The monomer–dimer gas on a two-dimensional net with coordination 3, 4, 5 and 6

The infinite net has sites A, B, C and D in each cell (r₁,r₂). The bonds are A–A(0,1), A–B, A–C(−1,0), B–B(0,1), B–D, B–D(0,−1), C–D, C–D(0,−1), D–D(0,1) and their translates, where a bare letter means cell 0. Dimers cover bonds, no two sharing a site, with activity z = 1/2. Bound the pressure p = lim (ln Z)/N per site.

Bounds are rounded outwards (lower ones down, upper ones up). Gaps and percentages come from the printed numbers.

By Heilmann–Lieb the matching polynomial's roots are real, with squares x ≤ 4(6 − 1) = 20. So p is the mean of g(x) = ½ ln(1 + (1/2)x), whose derivatives alternate in sign. By Godsil, ⟨xᵏ⟩ counts closed walks of length 2k on the tree of self-avoiding paths.

From A, the paths of 1, 2, … steps number 4, 12, 46, 172, 580, and the closed walks of 2, 4, … steps 4, 4² + 2×3 + 4 + 2 = 28, 4³ + 2×4×12 + 2×3² + 4² + 2² + 46 = 244, then 2428 and 26392.
From B, the paths of 1, 2, … steps number 5, 21, 72, 224, 710, and the closed walks of 2, 4, … steps 5, 5² + 3 + 2×4 + 2×5 = 46, 5³ + 2×5×21 + 3² + 2×4² + 2×5² + 72 = 498, then 5794 and 70152.
From C, the paths of 1, 2, … steps number 3, 13, 48, 162, 534, and the closed walks of 2, 4, … steps 3, 3² + 3 + 2×5 = 22, 3³ + 2×3×13 + 3² + 2×5² + 48 = 212, then 2310 and 26894.
From D, the paths of 1, 2, … steps number 6, 22, 72, 232, 732, and the closed walks of 2, 4, … steps 6, 6² + 2×4 + 2×2 + 2×5 = 58, 6³ + 2×6×22 + 2×4² + 2×2² + 2×5² + 72 = 642, then 7566 and 92380.
With three rings of 3 bonds per cell, the mean first departs from that on the tree of all non-reversing paths at k = 3: 807/2 − 6×3/4 = 399.

For k = 0, 1, …, the moments mₖ = ⟨xᵏ⟩ begin 1, 9/2, 77/2, 399, 9049/2, 107909/2, 663796, 8338275. The means of (20 − x)xᵏ begin 31/2, 103/2, 371, 6911/2, 73071/2, 415294.

A Gauss, Radau or Lobatto rule replaces the spectrum by a few weighted nodes with the same moments up to order K, fixing none, one or both ends of x's range as nodes. The others are the roots of a polynomial that is orthogonal under the weight which vanishes at those ends. The rule integrates a Hermite interpolant of g, whose remainder has one sign, so rules with a node at 0 give lower bounds and the others upper bounds.
K = 1: Lobatto gives (31/40) g(0) + (9/40) g(20), so p ≥ 0.269.
   Gauss gives g(9/2), so p ≤ 0.590.
K = 2: Radau gives (73/154) g(0) + (81/154) g(77/9), so p ≥ 0.437.
   Radau gives (961/1034) g(103/31) + (73/1034) g(20) ≈ 0.455 + 0.085, so p ≤ 0.540.
K = 3: Lobatto gives 0.41755 g(0) + 0.55868 g(742/103) + 0.023767 g(20) ≈ 0 + 0.426 + 0.028, so p ≥ 0.454.
   Gauss, from the roots of 73x² − 903x + 1253, gives 0.6835 g(1.593) + 0.3165 g(10.78) ≈ 0.200 + 0.294, so p ≤ 0.494.
K = 4: Radau, from the roots of 1253x² − 19995x + 59969, gives 0.30402 g(0) + 0.48045 g(4.004) + 0.21553 g(11.95) ≈ 0 + 0.264 + 0.209, so p ≥ 0.473.
   Radau, from the roots of 12393x² − 137815x + 161269, gives 0.6346 g(1.329) + 0.3577 g(9.791) + 0.007718 g(20) ≈ 0.1617 + 0.3173 + 0.0093, so p ≤ 0.489.
K = 5: Lobatto, from the roots of 161269x² − 2398351x + 6456761, gives 0.281840 g(0) + 0.469199 g(3.5301) + 0.246645 g(11.342) + 0.00231601 g(20) ≈ 0 + 0.2386 + 0.2340 + 0.0028, so p ≥ 0.4754.
   Gauss, from the roots of 9116x³ − 176501x² + 820139x − 532621, gives 0.4925 g(0.7728) + 0.34476 g(6.0103) + 0.162761 g(12.5785) ≈ 0.08045 + 0.23919 + 0.16165, so p ≤ 0.4813.

Gaps are relative to the last row's midpoint, p ≈ 0.479, and some odd K are skipped.
K | p ≥ | p ≤ | gap/p
6 | 0.4781 | 0.4806 | 0.52%
7 | 0.47847 | 0.47947 | 0.21%
8 | 0.47890 | 0.47934 | 0.092%
10 | 0.479042 | 0.479122 | 0.017%
12 | 0.479067 | 0.479084 | 0.0035%
13 | 0.4790696 | 0.4790766 | 0.0015%
These rules and 13 exact moments took 1 s. The Mayer series begins 9/8 − 77/32 + 133/16 − 9049/256 ≈ −28.32, with growing terms. Over a range of z, K = 8 gives:
z | p ≥ | p ≤
1/8 | 0.196152 | 0.196154
1/4 | 0.316948 | 0.316982
1/2 | 0.47890 | 0.47934
1 | 0.6793 | 0.6823
2 | 0.911 | 0.923
5 | 1.250 | 1.292

The covered share of the sites is ρ = ⟨zx/(1 + zx)⟩. Its derivatives in x alternate too, and the rules without the top node are Padé approximants. These are the first few.
ρ ≤ 9z/(2 + 9z) ≤ 0.6924
ρ ≥ 81z/(18 + 154z) ≥ 0.4263
ρ ≤ (657z + 2506z²)/(146 + 1806z + 2506z²) ≤ 0.5700
ρ ≥ (11277z + 83474z²)/(2506 + 39990z + 119938z²) ≥ 0.5050
ρ ≤ (82044z + 886577z² + 1065242z³)/(18232 + 353002z + 1640278z² + 1065242z³) ≤ 0.5364
K = 13 gives 0.526421 ≤ ρ ≤ 0.526490. The Bethe approximation, which ignores rings, gives p ≈ 0.48000, and that lies 0.19% of p above the upper bound.